Glauber dynamics of the Ising ferromagnet in a field on the breathing pyrochlore lattice

Every site of the breathing pyrochlore lattice (each site has 3 up-tetrahedron bonds and 3 down-tetrahedron bonds) has a spin + or −. A configuration's weight has a factor 5/3 per up-tetrahedron bond with equal spins, 6/5 per down-tetrahedron bond with equal spins and 5 per +. At rate 1 each site is redrawn given the rest. Bound the generator's least nonzero decay rate Δ, for all large periodic systems whose sides are multiples of 6 cells.

All bounds and ranges are rounded outwards (lower limits down, upper ones up). The percentage width comes from the printed bounds.

Dobrushin's bound. A one-site difference between two coupled copies heals at rate 1. It spreads to a neighbour no faster than its influence, the total variation by which it changes that neighbour's law. So Δ ≥ 1 − Σ influence. Throughout, outside neighbours are treated as independent, even if shared or adjacent, which only adds cases. A site's law, as one neighbour (the partner) changes, with one row for each value of its odds:
other neighbours | odds +:− without the partner | P(+) if the partner is +, − | influence (decimals rounded up)
up-tetrahedron bond (largest only):
up-tetrahedron ++, down-tetrahedron −−− | 15625:1944 | 78125/83957, 3125/3773 | 0.1023
up-tetrahedron +−, down-tetrahedron ++− | 6:1 | 10/11, 18/23 | 32/253
up-tetrahedron +−, down-tetrahedron +−− | 25:6 | 125/143, 5/7 | 160/1001
up-tetrahedron +−, down-tetrahedron −−− | 625:216 | 3125/3773, 125/197 | 0.1938
up-tetrahedron −−, down-tetrahedron +++ | 1944:625 | 648/773, 5832/8957 | 0.1872
up-tetrahedron −−, down-tetrahedron ++− | 54:25 | 18/23, 162/287 | 1440/6601
up-tetrahedron −−, down-tetrahedron +−− | 3:2 | 5/7, 9/19 | 32/133
up-tetrahedron −−, down-tetrahedron −−− | 25:24 | 125/197, 5/13 | 640/2561
down-tetrahedron bond (largest only):
up-tetrahedron ++−, down-tetrahedron +− | 25:3 | 10/11, 125/143 | 5/143
up-tetrahedron ++−, down-tetrahedron −− | 625:108 | 125/143, 3125/3773 | 0.0459
up-tetrahedron +−−, down-tetrahedron ++ | 108:25 | 648/773, 18/23 | 990/17779
up-tetrahedron +−−, down-tetrahedron +− | 3:1 | 18/23, 5/7 | 11/161
up-tetrahedron +−−, down-tetrahedron −− | 25:12 | 5/7, 125/197 | 110/1379
up-tetrahedron −−−, down-tetrahedron ++ | 972:625 | 5832/8957, 162/287 | 0.0867
up-tetrahedron −−−, down-tetrahedron +− | 27:25 | 162/287, 9/19 | 495/5453
up-tetrahedron −−−, down-tetrahedron −− | 3:4 | 9/19, 5/13 | 22/247
With the largest influences rounded up, 1 − (3·1/4 + 3·0.0908) is about −0.022, so it fails.

Pairs. Minus the generator is a sum H of projectors hₓ = 1 − (conditional average over site x), which commute unless adjacent, so H² ≥ H + Σ{h,h′} over bonds. Also {h,h′} ≥ −c(h + h′), with c the two sites' maximal correlation given the rest. The largest distinct values:
bond | their odds without each other | joint weights | c²
up-tetrahedron | 25:24, 25:24 | [[625,360], [360,576]] | 230400²/(985·936·985·936) = 0.0625
down-tetrahedron | 27:25, 27:25 | [[1458,1125], [1125,1250]] | 556875²/(2583·2375·2583·2375) = 0.00824
So the largest c on each bond equals the largest influence, and this gains nothing on Dobrushin.

The coefficient of h may depend on the other sites, which h leaves alone. An exact check shows {h,h′} + ah + a′h′ ≥ 0 with these a, listed by the site's odds without its partner, for partner +, −:
up-tetrahedron bond: 24:1 → 0.12, −0.04; 50:3 → 0.15, −0.04; 625:54 → 0.18, −0.04; 15625:1944 → 0.19, −0.03; 216:25 → 0.18, −0.03; 25:6 → 0.27, −0.01; 625:216 → 0.3, 0.02; 1944:625 → 0.35, −0.03; 54:25 → 0.4, 0; 25:24 → 0.58, 0.25; 6:1 → 0.24, −0.04; 3:2 → 0.45, 0.07
down-tetrahedron bond: 100:3 → 0.06, −0.02; 625:27 → 0.05, −0.02; 15625:972 → 0.04, −0.01; 625:108 → 0.06, −0.01; 108:25 → 0.08, −0.02; 972:625 → 0.2, −0.04; 12:1 → 0.07, −0.02; 25:3 → 0.06, −0.01; 25:12 → 0.16, −0.03; 27:25 → 0.29, −0.06; 3:1 → 0.11, −0.02; 3:4 → 0.44, −0.08
Over its bonds, a site's a add up, for example, to −0.04 + 2·0.24 − 0.02 + 2·0.06 = 0.54 amid up-tetrahedron ++−, down-tetrahedron ++−; −0.04 + 2·0.27 + 0.06 − 2·0.01 = 0.54 amid up-tetrahedron ++−, down-tetrahedron +−−; −0.03 + 2·0.3 − 3·0.01 = 0.54 amid up-tetrahedron ++−, down-tetrahedron −−−; 0.4 − 2·0.04 − 0.02 + 2·0.11 = 0.52 amid up-tetrahedron +−−, down-tetrahedron ++−; −2·0.01 + 0.45 + 0.16 − 2·0.02 = 0.55 amid up-tetrahedron +−−, down-tetrahedron +−−; 2·0.02 + 0.58 − 3·0.03 = 0.53 amid up-tetrahedron +−−, down-tetrahedron −−−; 3·0 − 0.04 + 2·0.29 = 0.54 amid up-tetrahedron −−−, down-tetrahedron ++−. The largest possible sum is 0.55, so Δ ≥ 0.45.

Clusters. A semidefinite program shares the products in H² among the bonds and the connected sets of k sites, so that each set's Σb{h,h′} + Σah is ≥ 0 for every boundary. Then Δ ≥ 1 − Σa, summed over the sets that contain a site.
k | shapes | boundary cases | Δ ≥ (each a constant) | Δ ≥ (each a depends on the neighbours) | unknowns in the latter | seconds
2 | 2 | 156 | fails (≈ −0.022) | 0.498 | 48 | 0.07
3 | 3 | 1692 | 0.0903 | 0.619 | 185 | 3
Without the positive products of non-neighbours, k = 3 gives 0.589.

Upper bound. Δ ≤ ⟨H²⟩/⟨H⟩ for any test function. Take Σεₓuₓ, with u = 1, −1 on +, − and ε of one sign. With dₓ = hₓuₓ, the ratio is 1 + 2Σ_bonds Re(ε*ε′)⟨dd′⟩/Σ_sites |ε|²⟨d²⟩. Each average lies between its extremes over all boundary conditions of a surrounding patch:
patch | ⟨d²⟩ | ⟨dd′⟩ up-tetrahedron | ⟨dd′⟩ down-tetrahedron | Δ ≤
10 sites (0.03 s) | 0.112 to 0.215 | −0.0212 to −0.0057 | −0.00435 to −0.00136 | 0.902
14 sites (0.07 s) | 0.112 to 0.199 | −0.0176 to −0.0057 | −0.00398 to −0.00136 | 0.894
20 sites (0.9 s) | 0.112 to 0.157 | −0.0132 to −0.0057 | −0.00345 to −0.00136 | 0.866
Per cell, the last is 1 + (−12·0.0057 − 12·0.00136)/(4·0.157). So 0.619 ≤ Δ ≤ 0.866, a width of 29% of the upper bound.